Casimir bounds for Cu₁₀ as a ring of 10 with third-neighbour bonds

All 10 sites are Cu²⁺ (s = 1/2). H = Σ J Sᵢ·Sⱼ over 20 bonds (model values, cm⁻¹):
J = 40 on 1–2, 1–10, 2–3, 3–4, 4–5, 5–6, 6–7, 7–8, 8–9, 9–10
J = 10 on 1–4, 1–8, 2–5, 2–9, 3–6, 3–10, 4–7, 5–8, 6–9, 7–10
Bound E₀, the lowest of its 1024 energies, by splitting H into solvable pieces.

Bounds are rounded outwards (lower ones down, upper ones up). Gaps, the slack and its shares come from the printed numbers.

If H is a sum of pieces, E₀ is at least the sum of their lowest eigenvalues. S(A) sums the spins on the sites A, so S(A)² = Σ s(s+1) + 2Σ Sᵢ·Sⱼ. Two such spins of sizes a and b, coupled to c (written a ⊗ b → c), have S(A)·S(B) = [c(c+1) − a(a+1) − b(b+1)]/2. Images are under the 20 symmetries generated by (2 10)(3 9)(4 8)(5 7) and (1 2 3 4 5 6 7 8 9 10).

Minimizing each bond, E₀ ≥ −10×40×(1/2)×(1/2 + 1) − 10×10×(1/2)×(1/2 + 1) = −375. That would need S₁·S(2,4,8,10) = −4×0.75 = −3, below its minimum −1.5.

A star is a site with some of its neighbours. A linear program shares the couplings among stars:
  5 S₁·S(2,4,8,10) ≥ −5×(1/2)×(2 + 1) = −7.5 [10 images]
  15 S₁·S(2,10) ≥ −15×(1/2)×(1 + 1) = −15 [10 images]
Pairs in several pieces get their full J: 2×15 + 2×5 = 40 on 1–2; 2×5 = 10 on 1–4 (and pairs equivalent by symmetry). So E₀ ≥ −10×7.5 − 10×15 = −225. Bicliques such as S(1,3)·S(2,4,10) gain nothing.

Any state's mean energy bounds E₀ from above. A collinear state with 2, 4, 6, 8, 10 down satisfies every bond and gives −10×10 − 10×2.5 = −125. In a coupled state Sᵢ acts as gᵢS(A) (projection theorem), with g = 1 at first. Joining A to B adds the energy K times the product S(A)·S(B), where K = Σ J gᵢgⱼ over the bonds between them:
  Align S(3,5) to 1: g = 1/2.
  Align S(6,8) to 1: g = 1/2.
  S(6,8) with S₇, 1 ⊗ 1/2 → 1/2: product (0.75 − 2 − 0.75)/2 = −1, K = 2×40×(1/2) = 40, energy −40; g scales by (2 − 1)/0.75 = 4/3 and −1/3.
  S(6,7,8) with S₁₀, 1/2 ⊗ 1/2 → 1: product (2 − 0.75 − 0.75)/2 = 0.25, K = 10×(−1/3) = −10/3, energy −5/6; g scales by 1/2 and 1/2.
  S(6,7,8,10) with S₉, 1 ⊗ 1/2 → 1/2: product (0.75 − 2 − 0.75)/2 = −1, K = 10×(1/3) + 40×(1/3) + 40×(1/2) = 110/3, energy −110/3; g scales by (2 − 1)/0.75 = 4/3 and −1/3.
  S₂ with S(6…10), 1/2 ⊗ 1/2 → 1: product (2 − 0.75 − 0.75)/2 = 0.25, K = 10×(−1/3) = −10/3, energy −5/6; g scales by 1/2 and 1/2.
  S₁ with S(2,6…10), 1/2 ⊗ 1 → 1/2: product (0.75 − 0.75 − 2)/2 = −1, K = 40×(1/2) + 10×(2/9) + 40×(1/3) = 320/9, energy −320/9; g scales by (0.75 − 1)/0.75 = −1/3 and 4/3.
  S(1,2,6…10) with S₄, 1/2 ⊗ 1/2 → 1: product (2 − 0.75 − 0.75)/2 = 0.25, K = 10×(−1/3) + 10×(−4/27) = −130/27, energy −65/54; g scales by 1/2 and 1/2.
  S(1,2,4,6…10) with S(3,5), 1 ⊗ 1 → 0: product (0 − 2 − 2)/2 = −2, K = 40×(1/3)×(1/2) + 10×(1/3)×(1/2) + 2×40×(1/2)×(1/2) + 2×10×(4/27)×(1/2) + 40×(4/27)×(1/2) + 10×(2/9)×(1/2) = 305/9, energy −610/9.
So E₀ ≤ −40 − 2×5/6 − 110/3 − 320/9 − 65/54 − 610/9 = −9875/54, with S = 0.

method | certified E₀ | relative gap to −200.68
20 bonds | ≥ −375.00 | 87%
+ 110 stars | ≥ −225.00 | 12%
+ 50 bicliques | ≥ −225.00 | 12%
+ mixtures of S(A)², S(B)², S(A)·S(B) (<0.1 s) | ≥ −225.00 | 12%
SDP, ⟨O†O⟩ ≥ 0 for O linear in the spins (5 moments, <0.1 s) | ≥ −375.01 | 87%
SDP, O quadratic (51 moments, 0.1 s) | ≥ −201.27 | 0.29%
collinear | ≤ −125.00 | 38%
coupled | ≤ −182.87 | 8.9%
diagonalization (blocks ≤ 90, <0.1 s) | −200.69 to −200.68 | 0

Uncertified ⟨Sᵢ·Sⱼ⟩, averaged over images, in the ground state (coupled state in brackets): −0.445 (−0.415) on 1–2, −0.229 (−0.169) on 1–4. The last split's slack, −200.68 + 225 = 24.32, divides among its pieces by how far their means in that state (from unrounded correlations) exceed their minima:
piece | mean | minimum | share with images
15 S₁·S(2,10) | −13.34 | −15 | 68%
5 S₁·S(2,4,8,10) | −6.73 | −7.5 | 32%

Diagonalization finds S = 0 for the ground state. It puts other total spins, led by 1, above −178.27, so at least 22.41 cm⁻¹ higher.